A Delsarte–Yudin test of the mirrors of the reflection group G(4, 4, 5) as a ground state of 1/r on ℂP⁴

N = 40 pure states of a system with 5 levels act as classical particles. Unit vectors x and y have the distance r = √(1 − |⟨x,y⟩|²). The energy E sums 1/r over all 780 pairs, and E₀ is its minimum. The candidate is the states (|i⟩ + ω|j⟩)/√2 with i < j and ω⁴ = 1.

Bounds are rounded outwards (lower ones down, upper ones up). Unlike other decimals, differences from a bound (also as percentages) use its printed value.

On the same two levels, the other phases give |1 + ω|²/4 = 1/2, 0, 1/2. The 24 states that share one level give 1/4, and the rest are orthogonal.

With t = |⟨x,y⟩|², a pair has f(t) = 1/(1 − t)^(1/2). The zonal polynomials of ℂP⁴ are P₁ = (5t − 1)/4, P₂ = (21t² − 12t + 1)/10, P₃ = (84t³ − 84t² + 21t − 1)/20, P₄ = (330t⁴ − 480t³ + 216t² − 32t + 1)/35, … Decimals are calculated from unrounded values, and then rounded.
t | partners n | f | P₁ | P₂ | P₃ | P₄
0 | 13 | 1 | −1/4 | 1/10 | −1/20 | 1/35
1/4 | 24 | 1.1547 | 1/16 | −11/160 | 1/64 | 37/4480
1/2 | 2 | 1.41421 | 3/8 | 1/40 | −1/20 | −3/280
So E/N = ½ Σ n f = 21.7706. The candidate's structure factors S_k = 1 + Σ n P_k are S₁ = 0, S₂ = 7/10, S₃ = 5/8, S₄ = 867/560, so it's a 1-design. Any configuration's S_k are sums of squares, and for h = Σ c_k P_k,
2E/N = 40c₀ − h(1) + Σ n (f − h) + Σ_(k≥1) c_k S_k.
A bound needs h ≤ f and c₁, c₂, … ≥ 0.

Interpolating f at its own 0, 1/4, 1/4, 1/2, 1/2 gives Newton coefficients 1, 0.618802, 0.603993, 0.938028, 1.57705, and h = 1.14155 + 0.744708 P₁ + 0.595441 P₂ + 0.394017 P₃ + 0.167263 P₄. It proves E₀/N ≥ 21.309, and misses the candidate by (c₂S₂ + c₃S₃ + c₄S₄)/2 ≈ 0.46.

In an ideal 2-design, the 39 partners would have Σt = 7, Σt² = 5/3. Radau quadrature puts them at 0 and the root of 21t − 5, with weights 9.6, 29.4. The divided differences of f at 0, 5/21, 5/21 are
order 0: 1, 1.14564, 1.14564
order 1: 0.611704, 0.751829
order 2: 0.588522
Newton's products expand as
t = 1/5 + (4/5) P₁
t(t − 5/21) = 2/105 + (4/15) P₁ + (10/21) P₂
So h = 1.13355 + 0.646303 P₁ + 0.280249 P₂. The slack f − h = t(t − 5/21)² f⁽³⁾(ξ)/6 is nonnegative, like every derivative of f. Hence E₀/N ≥ (40c₀ − h(1))/2 ≈ (40 × 1.13355 − 2.0601)/2, and
21.640 ≤ E₀/N ≤ 21.771.

These bounds differ by 0.131, which is 25% of the 0.515 saved over random positions. Of the slack, 0.2% comes from t = 1/4, 24.1% from t = 1/2 and 75.7% from S₂. The candidate is not a ground state: numerical descent reaches a verified E/N ≤ 21.648, which is below the candidate's E/N by 0.123, or 94% of the gap. So 21.640 ≤ E₀/N ≤ 21.648.

Lower degrees give 21.52 (degree 1, contacts at 0.179).